³⁰Si in the d5/2–s1/2–d3/2 shell model with a Gaussian force, spin 0

³⁰Si is modelled as six protons and eight neutrons outside an inert ¹⁶O core, in the finite basis of the orbits 0d5/2, 1s1/2 and 0d3/2 at ε = 0, 0.9 and 5.1 MeV. They interact only through the force v exp(−r₁₂²/(0.8 b)²), for oscillator orbitals of length b, with v = −48, −32, 16 and 80 MeV in triplet-even, singlet-even, triplet-odd and singlet-odd states. Bound E, the lowest of the 1,968 levels with spin I = 0.

Bounds are rounded outwards (lower ones down, upper ones up). Gaps come from the printed numbers, and each set of other percentages is rounded to sum to 100%, counting any unlisted rest.

Diagonal elements of the interaction V, in MeV:
d5/2–d5/2, J = 0…5: −1.64, 0.02, −0.29, −0.71, −0.10, −2.24
d5/2–s1/2, J = 2, 3: 0.20, −2.08 (T = 0) and −0.70, 0.34 (T = 1)
d5/2–d3/2, J = 1…4: −3.26, −1.78, −0.41, −2.24 (T = 0) and 0.58, 0.07, 0.25, −1.15 (T = 1)
s1/2–s1/2, J = 0, 1: −1.65, −2.47
s1/2–d3/2, J = 1, 2: −2.08, −0.56 (T = 0) and 0.34, −0.35 (T = 1)
d3/2–d3/2, J = 0…3: −0.90, −0.33, −0.14, −1.68
Between J = 0 pairs in d5/2, s1/2, d3/2, V ≈ [−1.64, −0.61, −1.81; −0.61, −1.65, −0.49; −1.81, −0.49, −0.90].

Average over all determinants of protons (d5/2)⁶, neutrons (d5/2)⁶ (s1/2)². Pair counts times means of the unrounded V, isospin 0 then 1, are 21·(−1.405) + 45·(−0.268) for d5/2–d5/2, 6·(−1.131) + 18·(−0.089) for d5/2–s1/2 and 1·(−1.646) for s1/2–s1/2. With Σε = 1.8, this centroid, taken without regard to spin, is −49.80.

H is the sum over 91 pairs of V + (ε₁ + ε₂)/13, whose lowest eigenvalues, with their (J, T), are at least −4.901 (1, 0), −3.199 (0, 1), −2.990 (3, 0), −2.756 (2, 0), −2.600 (1, 0) and −2.241 (5, 0). So E ≥ 91·(−4.901) ≥ −446.00. By Yang's bound one pair state holds at most 14·12/(2·24) = 7/2 pairs, so filling the multiplets gives E ≥ (21/2)·(−4.901) + (21/2)·(−3.199) + (49/2)·(−2.990) + (35/2)·(−2.756) + (21/2)·(−2.600) + (35/2)·(−2.241) ≥ −273.06.

Minimizing ⟨H⟩ over two-body density matrices that obey necessary conditions gives a lower bound. Coupled to good angular momentum, the matrix has 63 entries, with ⟨I²⟩ = 0 and ⟨T²⟩ ≥ 2. D, Q and G require ⟨O†O⟩ ≥ 0 for O = aa, a†a† and a†a, and T1 and T2 require ⟨O†O + OO†⟩ ≥ 0 for a†a†a† and a†a†a, in blocks labelled by the rank and isospin of O. Where a row's optimum clearly violates a block not yet imposed, one is named. The last row gives up isospin averaging, to fix exactly Z = 6 valence protons.
conditions | blocks, largest size | E ≥ | gap | violated eigenvalue | time
D | 10, 5 | −241.46 | 2370% | G(2, 0): −4.7 | 40 ms
DQ | 20, 5 | −139.57 | 1057% | G(2, 0): −2.2 | 50 ms
DG | 22, 8 | −64.53 | 90% | Q(3, 0): −0.15 | 0.1 s
DQG | 32, 8 | −63.70 | 79% | T2(3/2, 1/2): −0.17 | 0.1 s
+T1 | 45, 22 | −62.92 | 69% | T2(5/2, 1/2): −0.12 | 0.3 s
+T2 | 60, 66 | −59.51 | 25% | – | 1 s
+sharp Z | 64, 130 | −58.51 | 12% | – | 17 s
From above, diagonalization (51,630 states, 9 s) gives −57.56. So −58.51 ≤ E ≤ −57.56 MeV, with the lower bound from the +sharp Z row, whose own certificate isn't printed. Gaps to that upper bound are shares of 7.76 MeV, the trial state's gain below the centroid.

In the trial state, the DQG certificate's squares make up its gap of 6.14 MeV (G 83%, Q 16%, D 1%). Of its 12 G blocks, these matter most. Listed, from unrounded values, are the lowest eigenvalue at the DQ optimum, the MeV lost if the block is dropped, its squares' value in the trial state, and the main transitions in its leading square (where that is well determined).
block | eigenvalue | loss | value | transitions
(1, 1) | −0.86 | 9.1 | 2.47 | 44% d3/2→d5/2, 20% d5/2→d5/2, 16% s1/2→s1/2
(1, 0) | −1.95 | 5.7 | 0.13 | –
(2, 1) | −0.63 | 2.7 | 1.08 | 38% d3/2→d5/2, 18% s1/2→d5/2, 17% d3/2→s1/2
(3, 0) | −1.22 | 1.3 | 0.35 | 55% d3/2→d5/2, 20% d3/2→d3/2, 18% d5/2→d5/2
(2, 0) | −2.16 | 1.2 | 0.38 | 57% d3/2→s1/2, 10% d3/2→d3/2, 9% d5/2→s1/2
(3, 1) | −0.35 | 0.089 | 0.50 | 29% d5/2→d5/2, 23% s1/2→d5/2, 20% d3/2→d5/2
(4, 0) | 0.01 | 0.036 | 0.06 | 76% d3/2→d5/2, 23% d5/2→d3/2
(0, 1) | −1.01 | 0.031 | 0.08 | 45% d3/2→d3/2, 32% d5/2→d5/2, 23% s1/2→s1/2

The orbits' occupations (uncertified), and the number of pairs in the fullest J = 0 isotriplet:
optimum | d5/2 | s1/2 | d3/2 | pairs
DQ | 7.71 | 2.29 | 4.00 | 11.25
DQG | 8.96 | 2.88 | 2.16 | 2.94
+T1 | 8.89 | 2.82 | 2.29 | 2.56
+T2 | 9.36 | 3.15 | 1.49 | 2.75
diagonalization | 9.52 | 3.41 | 1.07 | 3.05

With ⟨H⟩ ≤ −57.56 added, the last rung proves that the lowest state has, on average, 8.47 to 10.59 nucleons in d5/2, 2.00 to 3.93 in s1/2 and 0.54 to 2.30 in d3/2. So d5/2 holds at least 1.41 fewer than the 12 of simple filling.